A sum of squares for two coupled anharmonic coordinates

(a) A particle in two dimensions has H = −∇² + V with V = y⁴ − xy² + 4x² (ħ²/2m = 1). E₀ is its lowest energy. Enclose E₀ between a sum of squares and a Gaussian.
(b) As in (a), with V = y⁴ − xy² + 9x².

Bounds are rounded outwards (lower ones down, upper ones up). Gaps and percentages come from the rounded numbers as printed.

(a) For any real vector field W, H = ΣAᵢ†Aᵢ + U with Aᵢ = ∂ᵢ + Wᵢ and U = V + div W − |W|². So E₀ ≥ min U.

W = (x, y) has div W = 2 and |W|² = x² + y², so
  U = y⁴ − xy² + 3x² − y² + 2
    = (y² − x/2 − 1/2)² + (11/4)(x − 1/11)² + 19/11
and E₀ ≥ 19/11 > 1.727.

W = (9x/5, 4y/5) has div W = 13/5 and |W|² = 81x²/25 + 16y²/25, so
  U = y⁴ − xy² + 19x²/25 − 16y²/25 + 13/5
    = (y² − x/2 − 17/50)² + (51/100)(x − 1/3)² + y²/25 + 4552/1875
and E₀ ≥ 4552/1875 > 2.427.

W = (19x/10 − 1/8, y) has div W = 29/10 and |W|² = 361x²/100 + y² − 19x/40 + 1/64, so
  U = y⁴ − xy² + 39x²/100 − y² + 19x/40 + 923/320
    = (y² − x/2 − 21/40)² + (7/50)(x − 5/28)² + y²/20 + 1823/700
and E₀ ≥ 1823/700 > 2.604.

W = (2x − y²/4, y) has div W = 3 and |W|² = y⁴/16 − xy² + 4x² + y², so
  U = 15y⁴/16 − y² + 3
    = (15/16)(y² − 8/15)² + 41/15
and E₀ ≥ 41/15 > 2.733.

Upper bound. Let ψ² be Gaussian with variances (α, β) and mean (x₀, 0), so that its kinetic energy is 1/(4α) + 1/(4β). Here ⟨V⟩ = 3β² − x₀β + 4x₀² + 4α. With α = 1/4, β = 1/3 and x₀ = 0, E₀ ≤ (1 + 3/4) + (1/3 + 1) = 37/12 < 3.084.

So 2.733 ≤ E₀ ≤ 3.084, a gap of 12% of the zero-point energy. Numerically (uncertified) E₀ ≈ 3.0466. On the same scale the lower bounds 1.727, 2.427, 2.604 and 2.733 miss it by 43%, 20%, 15% and 10%, and the upper by 1.2%.

(b) W = (x, y) has div W = 2 and |W|² = x² + y², so
  U = y⁴ − xy² + 8x² − y² + 2
    = (y² − x/2 − 1/2)² + (31/4)(x − 1/31)² + 54/31
and E₀ ≥ 54/31 > 1.741.

W = (14x/5, y) has div W = 19/5 and |W|² = 196x²/25 + y², so
  U = y⁴ − xy² + 29x²/25 − y² + 19/5
    = (y² − x/2 − 1/2)² + (91/100)(x − 25/91)² + 1584/455
and E₀ ≥ 1584/455 > 3.481.

W = (47x/16 − 5/64, y) has div W = 63/16 and |W|² = 2209x²/256 + y² − 235x/512 + 25/4096, so
  U = y⁴ − xy² + 95x²/256 − y² + 235x/512 + 16103/4096
    = (y² − x/2 − 1/2)² + (31/256)(x − 21/124)² + 7297/1984
and E₀ ≥ 7297/1984 > 3.677.

Upper bound. Here ⟨V⟩ = 3β² − x₀β + 9x₀² + 9α. With α = 1/6, β = 1/3 and x₀ = 0, E₀ ≤ (3/2 + 3/4) + (1/3 + 3/2) = 49/12 < 4.084.

So 3.677 ≤ E₀ ≤ 4.084, a gap of 10% of the zero-point energy. Numerically (uncertified) E₀ ≈ 4.0537. On the same scale the lower bounds 1.741, 3.481 and 3.677 miss it by 57%, 14% and 9.3%, and the upper by 0.75%.